Frustrating spins 1/2 on a polyhedron of 9 triangles and 1 pentagon

All 8 sites have spin s = 1/2. H = Σ J Sᵢ·Sⱼ over 16 bonds:
J = 1 on 2–4, 3–4, 4–5, 5–7, 6–7, 7–8
J = −1 on 1–2, 1–6, 2–3, 4–7, 6–8
J = x on 1–5, 2–5, 3–5, 5–6, 5–8
As x rises from 0, bound the first point x* at which the ground state's total spin changes.

Bounds are rounded outwards (lower ones down, upper ones up), and the intercepts and slopes of the states' lines are rounded up. Percentages come from the printed bounds.

Write H = A + xB. For x ≤ 0, Lieb–Mattis applies to the sublattices {1,2,3,5,6,8} and {4,7}, of spins 6×1/2 = 3 and 2×1/2 = 1, so S = 2. Let E be the lowest energy with S = 2, and F that of the other 4 sectors. Certified diagonalization (<0.1 s) gives, at x = 0:
S | multiplets | energy ≥ | slope ⟨B⟩ ≤
0 | 14 | −2.676 | −0.275
1 | 28 | −3.049 | 0.639
2 | 20 | −3.565 | 1.135
3 | 7 | −1.941 | 0.938
4 | 1 | 0.249 | 1.251

Split B into solvable pieces, with S(…) summing spins:
  S₅·S(1,2,3,6,8) ≥ −(1/2)×(5/2 + 1) = −1.75
So B ≥ −1.75. By Weyl, F ≥ −3.049 − 1.75x while E's state at x = 0 gives E ≤ −3.564 + 1.135x, so x* ≥ 0.515/2.885 ≥ 0.178.

E and F are concave, so they lie above their chords and below their states' lines ⟨A⟩ + x⟨B⟩. The spin holds while one of E's lines is under F's chords, and has changed once one of F's lines is under E's chords. A coarse scan first finds the spin changed at x = 0.5, so start there.
x = 0.5: E ≥ −3.076 with line −3.352 + 0.553x, and F ≥ −3.438 (S = 1) with line −2.649 − 1.576x.
  −3.564 + 1.135x minus F's chord is −0.515 at 0 and 0.4415 at 0.5, so x* ≥ 0.5×0.515/0.9565 ≥ 0.269.
  −2.649 − 1.576x minus E's chord is 0.916 at 0 and −0.361 at 0.5, so x* ≤ 0.5×0.916/1.277 ≤ 0.359.
x = 0.3: E ≥ −3.241 with line −3.536 + 0.99x, and F ≥ −3.132 (S = 1) with line −2.69 − 1.467x.
  [0, 0.3] is safe: at worst, at 0.3, −3.239 < −3.132.
  −3.536 + 0.99x minus F's chord is −0.107 at 0.3 and 0.397 at 0.5, so x* ≥ 0.3 + 0.2×0.107/0.504 ≥ 0.3424.
  −2.69 − 1.467x minus E's chord is 0.1109 at 0.3 and −0.3475 at 0.5, so x* ≤ 0.3 + 0.2×0.1109/0.4584 ≤ 0.3484.
x = 0.35: E ≥ −3.192 with line −3.5174 + 0.9302x, and F ≥ −3.2056 (S = 1) with line −2.6782 − 1.5065x.
  −3.5174 + 0.9302x minus F's chord is −0.10634 at 0.3 and 0.01377 at 0.35, so x* ≥ 0.3 + 0.05×0.10634/0.12011 ≥ 0.3442.
  −2.6782 − 1.5065x minus E's chord is 0.11085 at 0.3 and −0.013475 at 0.35, so x* ≤ 0.3 + 0.05×0.11085/0.124325 ≤ 0.3446.

So 0.3442 ≤ x* ≤ 0.3446. The width is 0.12% of the lower end, and Weyl's bound reached 52% of that end. To first order in x, S = 0 would cross at (−2.676 + 3.565)/(1.135 + 0.275) ≈ 0.630. Classical spins start to cant near 0.257. Further diagonalization finds a ground state with S = 1 at x = 0.346, 0.5, 1, 1.5, 2, 3, 5 and 10.